Delsarte–Yudin bounds for 42 particles on the sphere S³ with the soft-core repulsion 1/(1 + (r/1.5)³)

N = 42 classical particles lie on the unit sphere in ℝ⁴, and r is the chord between two. The energy E sums 1/(1 + (r/1.5)³) over all 861 pairs, and E₀ is its minimum. Particles may coincide.

Bounds, including those on the energy's second difference in N, are rounded outwards (lower ones down, upper ones up). Gaps and the slack on the trial come from the printed bounds, and shares of the slack are rounded so that they add up.

Write 1/(1 + (r/1.5)³) as f(t), with t = x·y = 1 − r²/2. The zonal polynomials of S³ are P₁ = t, P₂ = (4t² − 1)/3, P₃ = 2t³ − t, P₄ = (16t⁴ − 12t² + 1)/5, P₅ = (16t⁵ − 16t³ + 3t)/3, … By the addition theorem, each structure factor S_k = 1 + (1/21) Σ_pairs P_k(t) is a sum of squares. For h = Σ c_k P_k,
E = 882 c₀ − 21 h(1) + Σ_pairs (f − h) + 21 Σ_(k≥1) c_k S_k,
so E₀ ≥ 882 c₀ − 21 h(1) if h ≤ f and c₁, c₂, … ≥ 0. Numerically f = 0.579 + 0.374 P₁ + 0.0954 P₂ − 0.00808 P₃ − 0.0200 P₄ − 0.0115 P₅ − 0.00473 P₆ + … The negative P₃ term rules out h = f.

Linear programs find h, and interval arithmetic proves h ≤ f. The dual optimum (uncertified) gives a particle w partners at each contact point t, and its first negative S_k shows the least degree worth trying next.
degree | t (w) with w ≥ 0.01 | f(t) | lower bound | next S_k ≤ −0.002 (k ≤ 20) | seconds
1 | −0.024 (41) | 0.535 | 460.6 | S₂ = −13 | 0.04
2 | −1 (0.13), −0.245 (33.5), 1 (7.4) | 0.297, 0.462, 1 | 480.379 | – | 0.02

The best of 300 descents puts the particles on 5 sites, to within r = 0.02: 2 sites holding 9 and 3 sites holding 8. Pairs of sites lie at t = −0.293 (×1), −0.257 (×6), −0.220 (×3). Its S_k start 0.0028, 0.079, 16, 10, 2.7, 9.4. Its verified energy gives 480.379 ≤ E₀ ≤ 480.542. Random positions average 498.73, so the correlation energy (the amount that the upper bound saves) is 18.19. Relative to the correlation energy, the gap is 110% at degree 1 and 0.90% at 2.

A short certificate is exactly
h = 0.568456 + 0.35165 P₁ + 0.07989 P₂,
with h ≤ f proved on 23 subintervals. It has h(1) = 0.999996 against f(1) = 1, so E₀ ≥ 480.378. Its slack on the trial is 0.164. From unrounded values, the S_k supply 93.7% of that, including S₁ (12.5%) and S₂ (81.2%). The table shares out the rest, assigning the trial's pairs to the nearest local minimum of f − h.
t | P₁, P₂ | f | h | pairs | share of slack
−1 | −1, 1 | 0.296703 | 0.296696 | 0 | 0%
−0.245 | −0.245, −0.253 | 0.462066 | 0.462066 | 705 | 5.9%
1 | 1, 1 | 1.000000 | 0.999996 | 156 | 0.4%

The same h gives E₀ ≥ 0.284228N² − 0.499998N for every N.
N | lower | trial's sites × occupancy | upper
40 | 434.764 | 3×8 + 1×7 + 1×6 + 1×3 | 435.505
41 | 457.287 | 1×9 + 4×8 | 457.399
42 | 480.378 | 2×9 + 3×8 | 480.542
43 | 504.03 | 2×8 + 2×7 + 1×6 + 1×5 + 1×2 | 505.45
44 | 528.265 | 4×9 + 1×8 | 528.372
With the best bounds for 42, this puts E₀(43) − 2E₀(42) + E₀(41) between 0.2 and 2.1.

Must particles come close? If all pairs have r ≥ r₀, h ≤ f is only needed there, and degree 20 gives E ≥ 480.396 for r₀ = 0.02, E ≥ 480.482 for r₀ = 0.05 and E ≥ 480.767 for r₀ = 0.1. The last exceeds the upper bound, so every ground state has a pair with r < 0.1.